Temple's inequality by Wick ordering in two dimensions

(a) A particle in two dimensions has H = −∇² + V with V = 2x⁴ + x³y/4 + y⁴/4 + 4x² + xy + y² (ħ²/2m = 1). E₀ is its lowest energy. Enclose E₀ from the mean and variance of H in a Gaussian.
(b) As in (a), with V = 2x⁴ + 2x³y + y⁴/4 + 4x² + xy + y².

Bounds are rounded outwards (lower ones down, upper ones up), and energy variances are rounded up. Gaps and percentages come from the rounded numbers as printed.

(a) The ground state is unchanged by every reversal of coordinates that keeps V; let E₁ be the next such level. With V₀ = 4x² + 9y²/4,
  V − V₀ = 2(x² + xy/16 − y²/8 − 1/8)² + (7/32)(xy/14 + y² − 3)² + (55/112)(xy + 63/55)² + x²/2 − 2327/880
V₀'s first such excited state is the one that grows as y² times its Gaussian, at 2 + 3/2 + 3 + 3 = 19/2, so E₁ ≥ 19/2 − 2327/880 > 34/5 = ρ. If E₁ ≥ ρ, then (H − E₀)(H − ρ) ≥ 0, so a state of mean energy η < ρ and variance σ² gives Temple's bounds η − σ²/(ρ − η) ≤ E₀ ≤ η.

If a Gaussian φ² gives x the variance α, the Wick powers :x²: = x² − α, :x³: = x³ − 3αx and :x⁴: = x⁴ − 6αx² + 3α² are orthogonal, with ⟨(:xⁿ:)²⟩ = n!αⁿ. Mixed powers are their products. In them, the constant term of Hφ/φ is η and the rest gives σ².

Take φ = e^(−3x²/2 − y²/2), with variances (1/6, 1/2). Then
  Hφ/φ = 2x⁴ + x³y/4 + y⁴/4 − 5x² + xy + 4
    = 2:x⁴: + (1/4):x³y: + (1/4):y⁴: − 3:x²: + (9/8):xy: + (3/4):y²: + 169/48
  σ² = 2²(1/54) + (1/4)²(1/72) + (1/4)²(3/2) + 3²(1/18) + (9/8)²(1/12) + (3/4)²(1/2) ≤ 1.06
with 47% of that from :x²:. So η = 169/48 and E₀ ≥ 169/48 − 1.06/(34/5 − 169/48) > 3.197.

Take φ = e^(−5x²/4 − 5y²/8), with variances (1/5, 2/5). Then
  Hφ/φ = 2x⁴ + x³y/4 + y⁴/4 − 9x²/4 + xy − 9y²/16 + 15/4
    = 2:x⁴: + (1/4):x³y: + (1/4):y⁴: + (3/20):x²: + (23/20):xy: + (3/80):y²: + 687/200
  σ² = 2²(24/625) + (1/4)²(12/625) + (1/4)²(384/625) + (3/20)²(2/25) + (23/20)²(2/25) + (3/80)²(8/25) ≤ 0.302
with 51% of that from :x⁴:. So η = 687/200 and E₀ ≥ 687/200 − 0.302/(34/5 − 687/200) > 3.345.

So 3.345 ≤ E₀ ≤ 3.435, a gap of 2.6% of the zero-point energy. Numerically (uncertified) E₀ ≈ 3.4116. On the same scale the lower bounds 3.197 and 3.345 miss it by 6.3% and 2.0%, and the upper bounds 3.521 and 3.435 by 3.2% and 0.69%.

(b) With V₀ = 16x²/9 + 16y²/9,
  V − V₀ = 2(x² + xy/2 − y²/6 + 17/36)² + (7/36)(6xy/7 + y² − 43/21)² + (1/42)(xy + 3/2)² + (1/3)(x + y)² − 71/54
V₀'s first such excited state is the one that grows as x² times its Gaussian, at 4/3 + 4/3 + 8/3 + 8/3 = 8, so E₁ ≥ 8 − 71/54 > 33/5 = ρ.

Take φ = e^(−3x²/2 − y²/2), with variances (1/6, 1/2). Then
  Hφ/φ = 2x⁴ + 2x³y + y⁴/4 − 5x² + xy + 4
    = 2:x⁴: + 2:x³y: + (1/4):y⁴: − 3:x²: + 2:xy: + (3/4):y²: + 169/48
  σ² = 2²(1/54) + 2²(1/72) + (1/4)²(3/2) + 3²(1/18) + 2²(1/12) + (3/4)²(1/2) ≤ 1.34
with 37% of that from :x²:. So η = 169/48 and E₀ ≥ 169/48 − 1.34/(33/5 − 169/48) > 3.085.

Take φ = e^(−5x²/4 − 3y²/4), with variances (1/5, 1/3). Then
  Hφ/φ = 2x⁴ + 2x³y + y⁴/4 − 9x²/4 + xy − 5y²/4 + 4
    = 2:x⁴: + 2:x³y: + (1/4):y⁴: + (3/20):x²: + (11/5):xy: − (3/4):y²: + 1037/300
  σ² = 2²(24/625) + 2²(2/125) + (1/4)²(8/27) + (3/20)²(2/25) + (11/5)²(1/15) + (3/4)²(2/9) ≤ 0.686
with 47% of that from :xy:. So η = 1037/300 and E₀ ≥ 1037/300 − 0.686/(33/5 − 1037/300) > 3.238.

So 3.238 ≤ E₀ ≤ 3.457, a gap of 6.5% of the zero-point energy. Numerically (uncertified) E₀ ≈ 3.3697. On the same scale the lower bounds 3.085 and 3.238 miss it by 8.4% and 3.9%, and the upper bounds 3.521 and 3.457 by 4.5% and 2.6%.